Weighted clusters for the transverse-field Ising ferromagnet on the square-octagon lattice, J = (−1, −0.3), h = 1.5

Spins 1/2 with Pauli matrices X, Y, Z sit on the infinite square-octagon lattice (4.8²). Its 2D cell has four sites (A1 to A4), and A4(0,−1) is A4 shifted by (0,−1) cells. Each cell's six bonds form two symmetry classes:
class 1, J₁ = −1: A1–A2, A1–A3, A2–A4, A3–A4 (making squares)
class 2, J₂ = −0.3: A1–A4(0,−1), A2–A3(1,0) (making dimers)
H = Σ J ZᵢZⱼ − h Σ Xᵢ counts each bond once, with h = 1.5. Bound the ground-state energy per site, e.

Bounds are rounded outwards (lower ones down, upper ones up), and a tiny safety margin can shift even round values. Gaps and percentages come from the printed numbers.

Let z₁, z₂ be the means of ⟨ZZ⟩ over each class and x that of ⟨X⟩ over the sites. Then e = −z₁ − 0.15 z₂ − 1.5 x. A site's X term anticommutes with its half of its bonds, of norm 1.15. Their squares add, so e ≥ −√(1.5² + 1.15²) ≥ −1.8902.

Any state bounds e from above. These repeat a unit along the given cell vectors, perhaps with commuting or disjoint gates on top, so that interval arithmetic can evaluate them on the infinite lattice.
optimized unit | repeated by | e ≤
four unentangled spins | (1,0) (0,1) | −1.6391
four spins with 6 commuting gates exp(−iθSᶻSᶻ), one a bond, in local axes | (1,0) (0,1) | −1.6757
one 16-site cluster | (2,0) (1,−2) | −1.6955
one 16-site cluster joined by three 4-site gates | (2,0) (1,−2) | −1.6988

For Anderson's cluster bound, spread one cell's total couplings, −4 for z₁, −0.6 for z₂ and −6 for x, over the matching terms in a cluster, to make an operator W. Averaged over its symmetry copies, ⟨W⟩ = 4e in the ground state, so e ≥ λ/4 for its lowest eigenvalue λ. The weights can be tuned, and other terms added with weights that cancel over equivalent places, since neither changes that average. These are six of 44 clusters tried with tuned weights, each the best trade-off of bound and simplicity in its size range, except IV, picked as a weaker contrast:
I, A1 with its three neighbours and one further site: A1, A4(0,−1), A2, A3, A4
II, A1 with its three neighbours and three further sites: A1, A4(0,−1), A2, A3, A4, A2(−1,0), A3(1,0)
III, a class-1 square with its four neighbours: A1, A2, A4, A3, A1(0,1), A2(−1,0), A3(1,0), A4(0,−1)
IV, an octagon: A1, A2, A3(1,0), A1(1,0), A4(1,−1), A3(1,−1), A2(0,−1), A4(0,−1)
V, a class-2 bond with its four neighbours and four further sites: A1, A4(0,−1), A2(0,−1), A2, A3(0,−1), A3, A1(0,−1), A4, A2(−1,−1), A2(−1,0)
VI, A1 with its three neighbours and nine further sites: A1, A4(0,−1), A2, A3, A4, A2(0,−1), A3(0,−1), A1(0,−1), A1(0,1), A2(−1,0), A3(1,0), A2(−1,−1), A3(1,−1)

The table has certified lower bounds on e, with the number of free weights in brackets. The gap is from a row's best bound to the best trial state's energy, relative to that energy's magnitude, 1.6988.
cluster | sites | bonds by class | equal weights | tuned weights | added pair terms | added three-site terms | gap | seconds
I | 5 | 4+1 | −1.7714 | −1.7283 (4) | −1.7278 (9) | −1.7278 (21) | 1.7% | 0.1
II | 7 | 4+3 | −1.8759 | −1.7163 (6) | −1.7150 (22) | −1.7149 (95) | 0.95% | 1
III | 8 | 4+4 | −1.9261 | −1.7138 (1) | none free | none free | 0.88% | 0.4
IV | 8 | 4+4 | −1.8138 | none free | none free | none free | 6.8% | <0.1
V | 10 | 8+3 | −1.7670 | −1.7110 (8) | −1.7072 (40) | not run | 0.49% | 2
VI | 13 | 8+6 | −1.8500 | −1.7085 (14) | not run | not run | 0.57% | 16
On V, tuned weights close 82% of the gap from −1.7670 and added pair terms 5.6%. The 7 sites of II beat the 8 of IV by 0.0989.

Number the sites of III from 1 to 8. Each row's terms share its weight evenly.
for | terms | equal weight | mean in a ground state of that W | tuned weight
z₁ | 1–2, 1–4, 2–3, 3–4 | −4 | 0.809 | −4
z₂ | 1–8, 2–7, 3–5, 4–6 | −0.6 | 0.160 | −0.6
x | 1, 2, 3, 4 | −3 | 0.471 | −5.8
x | 5, 6, 7, 8 | −3 | 0.986 | −0.2
Equal weights let x be 0.471 on site 1 but 0.986 on the equivalent site 5. Tuning gives these two terms the weights −1.5 and −0.050, and both means become 0.800 in a mixture of the tuned W's lowest states. With these rounded weights, interval Cholesky factorization proves W ≥ −6.8567, so e ≥ −1.7142. The table's −1.7138 comes from a separate certificate, with the weights tuned to seven decimals.

The best lower bound is the table's entry for V with added pair terms, whose certificate isn't printed. So −1.7072 ≤ e ≤ −1.6988, which is 0.0597 to 0.0681 below the unentangled state's −1.6391. Quantum Monte Carlo on 1024 sites at temperature 1/10 gives an uncertified −1.7016 ± 0.0004.
uncertified mean | optimum of cluster V | best trial state | difference × coefficient in e
z₁ | 0.4546 | 0.4209 | 0.0337
z₂ | 0.2497 | 0.1186 | 0.0197
x | 0.8101 | 0.8401 | −0.0450
The last column adds up to 0.0084, which is cluster V's gap.

Retuning cluster V, without added terms, at other values of h gives these bounds, beside its uncertified means:
h | e ≥ | z₁ | z₂ | x
0 | −1.1501 | 1.00 | 1.00 | 0.00
0.5 | −1.2049 | 0.95 | 0.95 | 0.22
1 | −1.3784 | 0.78 | 0.74 | 0.49
2 | −2.1461 | 0.30 | 0.14 | 0.91
2.5 | −2.6125 | 0.23 | 0.09 | 0.95
3.5 | −3.5777 | 0.15 | 0.05 | 0.98
Used as a trial state at another h, the original ground state has energy e + (−x)(h − 1.5), which can't be below that row's bound. Since e ≤ −1.6988, h = 2 gives x ≤ (−2.1461 + 1.6988)/(−0.5) ≤ 0.895 and h = 1 gives x ≥ (−1.3784 + 1.6988)/0.5 ≥ 0.640.